Delsarte–Yudin bounds for 10 particles on the sphere S⁴ with the flat-topped repulsion exp(−(r/1.5)⁴)

N = 10 classical particles lie on the unit sphere in ℝ⁵, and r is the chord between two. The energy E sums exp(−(r/1.5)⁴) over all 45 pairs, and E₀ is its minimum. Particles may coincide.

Bounds, including those on the energy's second difference in N, are rounded outwards (lower ones down, upper ones up). Gaps and the slack on the trial come from the printed bounds.

Write exp(−(r/1.5)⁴) as f(t), with t = x·y = 1 − r²/2. The zonal polynomials of S⁴ are P₁ = t, P₂ = (5t² − 1)/4, P₃ = (7t³ − 3t)/4, P₄ = (21t⁴ − 14t² + 1)/8, P₅ = (33t⁵ − 30t³ + 5t)/8, … By the addition theorem, each structure factor S_k = 1 + (1/5) Σ_pairs P_k(t) is a sum of squares. For h = Σ c_k P_k,
E = 50 c₀ − 5 h(1) + Σ_pairs (f − h) + 5 Σ_(k≥1) c_k S_k,
so E₀ ≥ 50 c₀ − 5 h(1) if h ≤ f and c₁, c₂, … ≥ 0. Numerically f = 0.482 + 0.609 P₁ + 0.0842 P₂ − 0.138 P₃ − 0.0506 P₄ + 0.00762 P₅ + 0.00629 P₆ + … The negative P₃ term rules out h = f.

Linear programs find h, and interval arithmetic proves h ≤ f. The dual optimum (uncertified) gives a particle w partners at each contact point t, and its first negative S_k shows the least degree worth trying next.
degree | t (w) with w ≥ 0.01 | f(t) | lower bound | next S_k ≤ −0.002 (k ≤ 20) | seconds
1 | −0.261 (7.9), 1 (1.1) | 0.285, 1 | 16.63676 | – | 0.02

The best of 300 descents puts the particles on 5 sites, to within r = 0.02: 5 sites holding 2. Pairs of sites lie at t = −1/4 (×10). Its S_k start 0, 0.63, 3.3, 2.2, 1.2, 2.2. Its verified energy gives 16.63676 ≤ E₀ ≤ 16.63842. Random positions average 21.675, so the correlation energy (the amount that the upper bound saves) is 5.037. Relative to the correlation energy, the gap is 0.033% at degree 1.

A short certificate is exactly
h = 0.432734 + 0.56726 P₁,
with h ≤ f proved on 15 subintervals. It has h(1) = 0.999994 against f(1) = 1, so E₀ ≥ 16.63673. Its slack on the trial is 0.00169. From unrounded values, the S_k supply under 0.1% of that. The table shares out the rest, assigning the trial's pairs to the nearest local minimum of f − h.
t | P₁ | f | h | pairs | share of slack
−0.261 | −0.261 | 0.284679 | 0.284679 | 40 | 98.2%
1 | 1 | 1.000000 | 0.999994 | 5 | 1.8%

The same h gives E₀ ≥ 0.216367N² − 0.499997N for every N.
N | lower | trial's sites × occupancy | upper
8 | 9.8475 | 4×2 | 9.8908
9 | 13.0257 | 4×2 + 1×1 | 13.0844
10 | 16.63673 | 5×2 | 16.63842
11 | 20.6804 | 5×2 + 1×1 | 20.7665
12 | 25.1568 | 6×2 | 25.2319
With the best bounds for 10, this puts E₀(11) − 2E₀(10) + E₀(9) between 0.42 and 0.58.

Must particles come close? If all pairs have r ≥ r₀, h ≤ f is only needed there, and degree 20 gives E ≥ 16.63737 for r₀ = 0.02 and E ≥ 16.64055 for r₀ = 0.05. The last exceeds the upper bound, so every ground state has a pair with r < 0.05.